Error bounds on the quadrupole moment Θ_xx of trans-1,2-dichloroethylene

trans-1,2-Dichloroethylene, C₂H₂Cl₂, has the SMILES Cl/C=C/Cl, whose order numbers its heavy atoms. It is held planar, with these (y, z) in Å and their images under (y, z) → (−y, −z): Cl1 (−0.12, 2.13), C2 (0.43, 0.51), H on C2 (1.50, 0.39). Ĥ is the Coulomb Hamiltonian of 8 electrons (40 more are frozen) in 9 orbitals: 2bg² 9bu² 10ag² 3au² of Hartree–Fock (RHF) in cc-pVDZ, and the span of their 5 most occupied MP2 natural virtuals. Its rounded integrals define a finite-basis problem, not the continuum one. Energies are in mEh, with totals counted from E(RHF) = −995.879 Eh. The Fock levels are 2bg −497, 9bu −470, 10ag −464, 3au −362, 3bg 210, 11ag 919, 10bu 925, 4au 967 and 4bg 968. Percentages are uncertified weights of vectors in excitations i → a of the RHF determinant (only the largest are listed).

ψ is the lowest of 1368 ¹Ag states (in C₂h), and A is the quadrupole moment Θ_xx, ½Σq(3x² − r²) over all charges q, about the centre of nuclear charge (in ea₀²). Operators are projected on these states. Enclose ⟨A⟩ in ψ from the means E, a and standard deviations σ, Δ of Ĥ, A in trial states φ: configuration interaction truncated by excitation rank. A sharp floor under the second level may be used. Bounds are rounded outwards. Widths are taken from the printed bounds; other table entries, intermediate steps and diagnostics use unrounded values.

As an exception, ratios quoted in the text come from the printed numbers. Bounds on sin θ and the margin after ± are rounded up, and the worst-case cos θ down.

The one-electron matrix of A has the rounded eigenvalues 0.25, 2.75, 6.52, 7.54, 7.57, 7.74, 7.95, 8.92, 9.15, and the nuclei and frozen electrons add −52.43. Filling the unrounded ones from either end with 4 pairs gives A₋ = −18.4 ≤ A ≤ A₊ = 15.1. Shell by shell, RHF gives −52.434 (nuclei and frozen electrons) + 2×5.966 (2bg) + 2×8.622 (9bu) + 2×8.321 (10ag) + 2×2.796 (3au) ≈ −1.0. The determinant's Δ² = 2×2.13² (2bg → 3bg) + 2×0.742² (9bu → 10bu) + 2×0.685² (10ag → 11ag) + 2×0.596² (2bg → 4bg) + 2×0.461² (3au → 4au) ≈ 3.5², and its σ² = 301² is 11% 9bu 10ag → 11ag 10bu, 8.4% 3au² → 3bg² and 7.5% 9bu 10ag → 4au 4bg. The second ¹Ag level (95% 2bg → 3bg), rounded down, is β = 445. A verified Cholesky factorization of Ĥ − β plus a rank-one term proves that only ψ lies below it (this step needs the whole matrix, and is not timed below).

Write ψ = φ cos θ + χ sin θ, with χ ⊥ φ. Any admixture of levels above β adds to the spread of φ's energy, so (Temple, Eckart) tan θ ≤ σ/(β − E), which for CISD is 58.80/(445 + 46.0): at worst, sin θ = 0.1190 and cos θ = 0.9928. If B ⪰ 0 has mean b in φ, Cauchy–Schwarz gives ⟨B⟩ ≥ ⟨ψ|B|φ⟩²/b ≥ (b cos θ − Δ sin θ)²/b for a positive bracket (Weinhold). Here a = −1.08 and Δ = 3.447. For B = A + 18.4 the bracket is 17.32×0.9928 − 3.447×0.1190 = 16.79, so ⟨A⟩ ≥ −18.4 + 16.79²/17.32 ≈ −2.2. For B = 15.1 − A the bracket is 16.18×0.9928 − 3.447×0.1190 = 15.65, so ⟨A⟩ ≤ 15.1 − 15.65²/16.18 ≈ 0.0. Without Δ, the bound a ± (A₊ − A₋) sin θ = −1.08 ± 3.99 is 3.6 times as wide.

The same steps for each trial state, with the milliseconds taken to find it, give:
φ | dimension | ms | E | σ | a | Δ | sin θ ≤ | lower | upper
RHF | 1 | <0.1 | 0.0 | 301 | −1.03 | 3.51 | 0.561 | −9.6 | 7.1
CISD | 66 | 0.4 | −46.0 | 58.8 | −1.08 | 3.45 | 0.119 | −2.2 | 0.0
CISDT | 276 | 3 | −46.0 | 57.4 | −1.09 | 3.45 | 0.117 | −2.2 | 0.0
CISDTQ | 717 | 25 | −47.0 | 5.70 | −1.10 | 3.45 | 0.0116 | −1.18 | −1.01
CISDTQ5 | 1116 | 110 | −47.0 | 5.34 | −1.10 | 3.45 | 0.0109 | −1.18 | −1.02
CISDTQ56 | 1322 | 190 | −47.0 | 0.243 | −1.0972 | 3.45 | 0.000495 | −1.1006 | −1.0937

The RHF value, −1.02561, is first excluded by CISDTQ56, and that proves that correlation in this space lowers ⟨A⟩ by 0.0680 to 0.0750 ea₀². ⟨A⟩ is negative, as CISDTQ is the first to prove. The width at CISDTQ56 is 9.6% of 0.0716, the distance from RHF's −1.0256 to the uncertified true −1.0972.

Diagonalization (uncertified) gives E₀ = −46.97 and ⟨A⟩ = −1.09718, and locates the slack. For some of the trial states, the table compares the bound on sin θ that an exact E₀ would allow with the true value, and then shows what the error χ is made of and how much it changes ⟨A⟩:
φ | E − E₀ | Eckart's √((E − E₀)/(β − E₀)) | true sin θ | χ | unsigned cosine of χ and (A − a)φ | linear term, sin 2θ ⟨χ, Aφ⟩ | ⟨A⟩ − a
CISD | 1.0 | 0.046 | 0.018 | 83% quadruples | 0.097 | −0.012 | −0.013
CISDT | 0.94 | 0.044 | 0.018 | 91% quadruples | 0.048 | −0.0059 | −0.0064
CISDTQ | 0.0060 | 0.0036 | 0.0011 | 83% 6-fold excitations | 0.016 | −0.00012 | −0.00012
CISDTQ5 | 0.0052 | 0.0033 | 0.00098 | 99% 6-fold excitations | 0.0069 | −4.7×10⁻⁵ | −4.8×10⁻⁵

At CISDT, the bound on sin θ is 6.5 times the truth: it allows for an error only 492 above E₀, while the root-mean-square excitation is 3270. For CISDT, (A − a)φ is 96% singles and χ mainly quadruples, and taking the two as parallel overstates the linear term 21-fold.

With CISDTQ56's sin θ ≤ 0.000495, other observables are bounded too:
observable | range | RHF | a | Δ | lower | upper
occupation of 3bg, the number of electrons in that orbital | [0, 2] | 0 | 0.03257 | 0.253 | 0.03231 | 0.03282
electric field gradient at Cl1, Σq(3x² − r²)/r⁵ over all other charges q, about that nucleus, averaged over its C₂h images (in a.u.) | [−7.8, 5.8] | −1.6173 | −1.5791 | 1.62 | −1.5808 | −1.5774